4 to 40 fermions held together by anharmonic springs in two dimensions

N identical fermions move in the two-dimensional continuum at zero total momentum, with H = Σpᵢ²/2m + Σv(rᵢⱼ) over all pairs and v(r) = r² + 0.1 r⁴. Units are ħ = m = 1. They have two spin states. Bound the bottom E of the spectrum when these hold 2 + 2, 4 + 3, 6 + 5 or 20 + 20 particles.

Bounds are rounded outwards (lower ones down, upper ones up), with each boson energy in the summary rounded up. Gaps come from the printed numbers.

Pairs. At zero total momentum H is the sum over pairs of ap² + v with a = 2/N (Hall–Post), so an even pair is above that operator's lowest even level, and an odd pair above its lowest odd one. Even pairs outnumber odd ones by at most Σ(column − row) over the Young diagram whose columns are the spin populations.
Stars. H is also half the sum, over each choice of a central particle, of the others moving independently around it in ap² + v with a = 1/(N − 1) (Lévy-Leblond). They must fill its levels by Pauli's rule. Let Fₙ be the sum of the lowest n states; labels such as 1p count the levels within a partial wave. A spin state with n particles then contributes [(N − n)Fₙ + nFₙ₋₁]/2.
Upper bounds come from determinants of oscillator orbitals, the lowest being exp(−r²/2s), filled in the order x, y, xx, xy, …. With Q quanta, their internal kinetic energy is (Q + (N − 1))/2s, and their potential energy is a sum of Talmi integrals Iₖ, the means of v in the densities r²ᵏ exp(−r²/2s). As v is convex in r², any tangent α + λr² lies below it, and that solvable problem bounds E from the same side (envelope theory).

N = 2 + 2. At a = 1/2 the even and odd levels are at least 1.502 and 3.080. The diagram gives 0, so at least 3 of the 6 pairs are odd, and E ≥ 3 × 1.502 + 3 × 3.080 ≥ 13.74. At a = 1/3 the lowest states are at or above 1.214 (1s) and 2.481 (1p ×2), so E ≥ 2 F₂ + 2 F₁ = 2 × 3.695 + 2 × 1.214 ≥ 9.81. The determinant has Q = 2 and ⟨H⟩ = 2.5/s + (11/4)I₀ + (5/2)I₁ + (3/4)I₂. At s = 0.303, I₀, I₁, … ≈ 0.6794, 1.432, 2.259, so ⟨H⟩ ≈ 8.251 + 7.143 and E ≤ 15.40. The tangent at r = 1.03 has α ≈ −0.1126 and λ ≈ 1.212, so E ≥ 6α + 5√(8λ) ≥ 14.89.

N = 4 + 3. At a = 2/7 the even and odd levels are at least 1.120 and 2.287. The diagram gives −6, so on average at least 13.5 of the 21 pairs are odd, and E ≥ 7.5 × 1.120 + 13.5 × 2.287 ≥ 39.27. At a = 1/6 the lowest states are at or above 0.847 (1s), 1.722 (1p ×2) and 2.623 (1d ×2), so E ≥ 1.5 F₄ + 4 F₃ + 1.5 F₂ = 1.5 × 6.914 + 4 × 4.291 + 1.5 × 2.569 ≥ 31.38. The determinant has Q = 6 and ⟨H⟩ = 6/s + 6I₀ + (99/8)I₁ − (3/4)I₂ + (27/8)I₃. At s = 0.233, I₀, I₁, … ≈ 0.50943, 1.0623, 1.6586, 2.2983, so ⟨H⟩ ≈ 25.75 + 22.72 and E ≤ 48.47. The tangent at r = 0.988 has α ≈ −0.09529 and λ ≈ 1.195, so E ≥ 21α + 12√(14λ) ≥ 47.08.

N = 6 + 5. At a = 2/11 the even and odd levels are at least 0.886 and 1.802. The diagram gives −20, so on average at least 37.5 of the 55 pairs are odd, and E ≥ 17.5 × 0.886 + 37.5 × 1.802 ≥ 83.08. At a = 1/10 the lowest states are at or above 0.651 (1s), 1.319 (1p ×2), 2.004 (1d ×2) and 2.021 (2s), so E ≥ 2.5 F₆ + 6 F₅ + 2.5 F₄ = 2.5 × 9.318 + 6 × 7.297 + 2.5 × 5.293 ≥ 80.30. The determinant has Q = 14 and ⟨H⟩ = 12/s + 12I₀ + (255/8)I₁ − 8I₂ + (123/8)I₃ + (15/4)I₄. At s = 0.187, I₀, I₁, … ≈ 0.40198, 0.83193, 1.2899, 1.7758, 2.2896, so ⟨H⟩ ≈ 64.171 + 56.911 and E ≤ 121.09. The tangent at r = 0.968 has α ≈ −0.087801 and λ ≈ 1.1874, so E ≥ 55α + 24√(22λ) ≥ 117.83.

N = 20 + 20. At a = 1/20 the even and odd levels are at least 0.4567 and 0.9225. The diagram gives −360, so at least 570 of the 780 pairs are odd, and E ≥ 210 × 0.4567 + 570 × 0.9225 ≥ 621.7. At a = 1/39 the lowest states are at or above 0.3252 (1s), 0.6551 (1p ×2), 0.9896 (1d ×2), 0.9943 (2s), 1.3286 (1f ×2), 1.3376 (2p ×2), 1.6717 (1g ×2), 1.6849 (2d ×2), 1.6893 (3s), 2.0190 (1h ×2), 2.0361 (2f ×2) and 2.0447 (3p ×2), so E ≥ 20 F₂₀ + 20 F₁₉ = 20 × 28.4987 + 20 × 26.4540 ≥ 1099.0. The determinant has Q = 130 and ⟨H⟩ = 84.5/s + ⟨V⟩. At s = 0.0983, ⟨H⟩ ≈ 859.61 + 762.33 and E ≤ 1622.0. The tangent at r = 0.944 has α ≈ −0.079412 and λ ≈ 1.1782, so E ≥ 780α + 169√(80λ) ≥ 1578.8.

Summary. The first bound puts every pair in the even level. The gap is between the best lower bound and the upper one, relative to the trial state's kinetic energy.
N | no Pauli rule | parity | stars | envelope | upper bound | gap
2 + 2 | 9.01 | 13.74 | 9.81 | 14.89 | 15.40 | 6.2% (envelope)
4 + 3 | 23.52 | 39.27 | 31.38 | 47.08 | 48.47 | 5.4% (envelope)
6 + 5 | 48.73 | 83.08 | 80.30 | 117.83 | 121.09 | 5.1% (envelope)
20 + 20 | 356.2 | 621.7 | 1099.0 | 1578.8 | 1622.0 | 5.0% (envelope)
Subtracting the energy of a Gaussian state of as many bosons proves that antisymmetry costs at least 14.89 − 9.02 = 5.87 for N = 4, 47.08 − 23.55 = 23.53 for N = 7, 117.83 − 48.76 = 69.07 for N = 11 and 1578.8 − 356.4 = 1222.4 for N = 40.